12 repelling beads joined by 14 springs

Classical beads a to l move in three dimensions. Each of the springs ab, bc, bf, cd, cj, de, df, fg, gh, gk, hi, hj, jk, kl has the energy r²/2, and each of the 66 pairs of beads adds 1/r², r being their distance. Springs can cross. Enclose the lowest energy E₀.

Bounds are rounded outwards (lower ones down, upper ones up), the best c down, and energies in other dimensions up. Unless stated otherwise, gaps come from the printed bounds.

For any w > 0, 1/r² ≥ m(w) − wr²/2 with m = √(2w), and equality at w = 2/r⁴. Giving each pair a weight w leaves Σ m(w) plus a quadratic form in the positions, with the matrix Ω = L − L(w), where L is the springs' graph Laplacian and L(w) that of the weights. So Ω ⪰ 0 proves E₀ ≥ Σ m(w).

Equal weights. The degrees are 1, 3, 3, 3, 1, 3, 3, 3, 1, 3, 3, 1, and det(λ − L) = λ(λ − 2)²(λ − 4)(λ² − 6λ + 2)(λ² − 4λ + 2)²(λ² − 6λ + 6). Its lowest nonzero root, 0.35425, must cover the eigenvalue 12w of L(w), so w = 0.02952 (rounded down) and E₀ ≥ 16.03.

Paths. There are 14, 20, 18, 10, 4 pairs at graph distances D = 1, 2, 3, 4, 5. Try w = c/D⁴. By Cauchy–Schwarz a pair's r² is at most D times the sum of r² along a shortest path, so it loads each spring there by c/D³, shared equally among such paths. The loads, divided by c, are
cj fg: 1 + 4/8 + 7/27 + 4/64 + 2/125 = 1.8378
bc bf cd df gh gk hj jk: 1 + 3/8 + (7/2)/27 + (5/2)/64 + 1/125 = 1.5517
ab de hi kl: 1 + 2/8 + 3/27 + 3/64 + 2/125 = 1.424
Loads up to 1 keep Ω ⪰ 0, so c ≈ 0.5441. The unrounded c gives m ≈ 1.0432, 0.2608, 0.1159, 0.0652, 0.0417 and E₀ ≥ 22.72. Testing Ω directly allows c = 0.6597, for 25.02.

Free weights. E is convex in the Gram matrix of the beads, so its minimum in 11 dimensions is easy to find, and its unrounded distances give the best w, here rounded down.
pairs | D | r | w | m | r in 3D
ab de hi kl | 1 | 1.322 | 0.655 | 1.14455 | 1.32
bc bf cd df gh gk hj jk | 1 | 1.401 | 0.519 | 1.01882 | 1.40
cj fg | 1 | 1.510 | 0.384 | 0.87636 | 1.51
ac af ce ef gi gl ij jl | 2 | 2.594 | 0.0441 | 0.29698 | 2.59
bd hk | 2 | 1.845 | 0.172 | 0.58652 | 1.82
bg bj ch ck dg dj fh fk | 2 | 2.506 | 0.0506 | 0.31812 | 2.52
cf gj | 2 | 1.619 | 0.291 | 0.76289 | 1.62
ad be hl ik | 3 | 2.989 | 0.025 | 0.22361 | 2.94
ag aj ci cl eg ej fi fl | 3 | 3.683 | 0.0108 | 0.14697 | 3.71
bh bk dh dk | 3 | 3.144 | 0.0204 | 0.20199 | 2.91–3.43
cg fj | 3 | 2.213 | 0.0833 | 0.40817 | 2.22
ae il | 4 | 3.897 | 0.00867 | 0.13168 | 3.81
ah ak bi bl di dl eh ek | 4 | 4.277 | 0.00597 | 0.10927 | 3.90–4.71
ai al ei el | 5 | 5.299 | 0.00253 | 0.07113 | 4.64–6.01
Ω has the diagonal 0.185, 0.956, 0.993, 0.956, 0.185, 0.993, 0.993, 0.956, 0.185, 0.993, 0.956, 0.185, and exact elimination finds only the positive pivots 0.185, 0.311, 0.471, 0.708, 0.002, 0.220, 0.142, 0.407, 0.003, 0.009, 0.007. So E₀ ≥ 27.217. Weights of 14 digits (0.01 s) give 27.241, and with the best of 150 descents in 3D,
27.241 ≤ E₀ ≤ 27.280.

Relative to the upper bound, the gap is 41% with equal weights, 17% with paths, 8.3% with the best c and 0.14% with free weights. The relaxed optimum spans 4 dimensions (numerically), with Σx² = 31.0, 9.29, 9.29, 2.62 along its principal axes. The trial has Σx² = 32.3, 17.8, 2.61. Of the gap, from unrounded values, 1.4% is the quadratic form Ω, and the tangents lose 98.6%, led by the rows of ah (40.4%), bh (29.0%) and ai (24.9%). The best energies found in 1D (56.325) and in 2D (29.041) obey the same bound.